Can H₉⁸⁺ as a centred tetrahedron with a larger concentric tetrahedron hold together at any size?

Nucleus 1 (charge 1) is at the origin; nuclei 2–5 (charge 1) are 0.8a from the origin along (1,1,1), (1,−1,−1), (−1,1,−1) and (−1,−1,1); nuclei 6–9 (charge 1) are 1.6a from the origin along (1,1,1), (1,−1,−1), (−1,1,−1) and (−1,−1,1). They are held fixed. An electron in ℝ³, at distances r₁, …, r₉ from them, has H = −½Δ − 1/r₁ − … − 1/r₉ in atomic units. Does its ground energy E(a), plus the nuclear repulsion, ever fall below hydrogen's −0.5? If the charges are multiplied by t, below which t* does some size fall under the scaled atom's −0.5t²?

Bounds are rounded outwards (lower ones down, upper ones up), with coefficients of −1/a² rounded up and sizes after "up to" rounded down. The gap comes from the printed bounds.

The point group Td makes the sites within {2–5} and {6–9} equivalent. The repulsion is u/a with u = 8/0.8 + 6/1.31 + 4/1.6 + 12/2.01 + 6/2.61, which with exact distances is between 25.3 and 25.4. So H₉⁸⁺ can be bound only where B = a(−0.5 − E) exceeds u.

Large a. For any vector field F, ‖∇ψ + Fψ‖² ≥ 0 shows that E is above the least value of W = potential + ½div F − ½F². Take F radial, of size Z(1 − r²/(0.4a)²), within 0.4a of each nucleus Z, and zero elsewhere. There the other charges Z′, at distances xa, attract by at most Φ/a + Gr/a², with Φ = Σ Z′/x and G = Σ Z′/(x(x − 0.4)). So W ≥ −Z²/2 − Φ/a − Gr/a² + (Z²r²/2 − 2Zr)/(0.4a)². Minimizing over r leaves −Z²/2 − Φ/a − (2 + 0.16G/Z)²/(0.32a²). Outside, W is harmonic, and it jumps up on leaving a sphere, so it is no lower. With exact distances and Φ and G rounded up, E is above the least of these:
site 1: Φ = 4/0.8 + 4/1.6 ≈ 7.5 and G = 4/(0.8×0.4) + 4/(1.6×1.2) ≈ 14.59, giving −0.5 − 7.5/a − 58.8/a²;
site 2: Φ = 2/0.8 + 3/1.31 + 3/2.01 ≈ 6.29 and G = 2/(0.8×0.4) + 3/(1.31×0.906) + 3/(2.01×1.61) ≈ 9.71, giving −0.5 − 6.29/a − 39.5/a²;
site 6: Φ = 1/0.8 + 1/1.6 + 3/2.01 + 3/2.61 ≈ 4.52 and G = 1/(0.8×0.4) + 1/(1.6×1.2) + 3/(2.01×1.61) + 3/(2.61×2.21) ≈ 5.09, giving −0.5 − 4.52/a − 24.8/a².

Small a. E rises with a (Lieb–Simon) from the united atom's −40.5, so B ≤ u up to a = 25.3/40 ≥ 0.63. Birman–Schwinger floors carry that on. They keep 2 shells of Sturmians a site, and overstate the attraction by giving all later shells the next one's strength, 1/3:
E(0.63) ≥ −10.8 covers a ≤ 25.3/10.3, so up to 2.4.
E(2.4) ≥ −6.77 covers a ≤ 25.3/6.27, so up to 4.
From 4 on, the large-a formula gives B ≤ 22.2 ≤ 25.3. So no size of this H₉⁸⁺ is bound. With 1 shell the steps only get to 2. It takes 2 steps with 2 shells (20 ms) and 2 steps with 3 shells (30 ms).

Charges times t, at size a/t, have t² times the energy and t³ times the repulsion, so t* = sup B/u. (Below it the cluster beats one atom and bare nuclei, though it may still break up in other ways.) The floors below use 18 shells, or where starred Neumann bracketing with a sphere around each nucleus. Between rows E rises, and a²E lies above its chord, being a minimum of functions linear in a. That gives a ceiling on B throughout the stretch from the row before. The last column, from Gaussians, is uncertified.
a | E ≥ | B ≤ | B ≤, throughout | B ≈
0.6 | −10.47 | 5.99 | 6.29 | 5.98
1.2 | −6.255 | 6.91 | 6.91 | 6.90
1.8 | −4.544 | 7.28 | 7.28 | 7.28
2.4 | −3.605 | 7.46 | 7.46 | 7.45
3 | −3.011 | 7.54 | 7.54 | 7.52
3.6 | −2.601 | 7.57 | 7.57 | 7.55
4.8 | −2.078 | 7.58 | 7.62 | 7.55
6 | −1.765 | 7.59 | 7.62 | 7.52
7.2 | −1.560 | 7.64 | 7.65 | 7.51
9.6 | −1.318 | 7.86 | 7.87 | 7.50
12 | −1.189 | 8.27 | 8.27 | 7.50
14.4 | −1.117 | 8.89 | 8.89 | 7.50
18 | −1.061 | 10.10 | 10.10 | 7.50
24 | −0.9085* | 9.81 | 10.19 | 7.50
Beyond 24, the large-a formula gives B ≤ 9.95. At a = 3.6 a Sturmian trial function has E ≤ −2.592, so B reaches 7.53. The ceiling 10.19 comes from 18 ≤ a ≤ 24, where B is really about 7.50, so most of the slack there is in the floors. So 7.53/25.4 ≤ t* ≤ 10.19/25.3, or t* is in [0.296, 0.403], a gap of 36% of the lower end.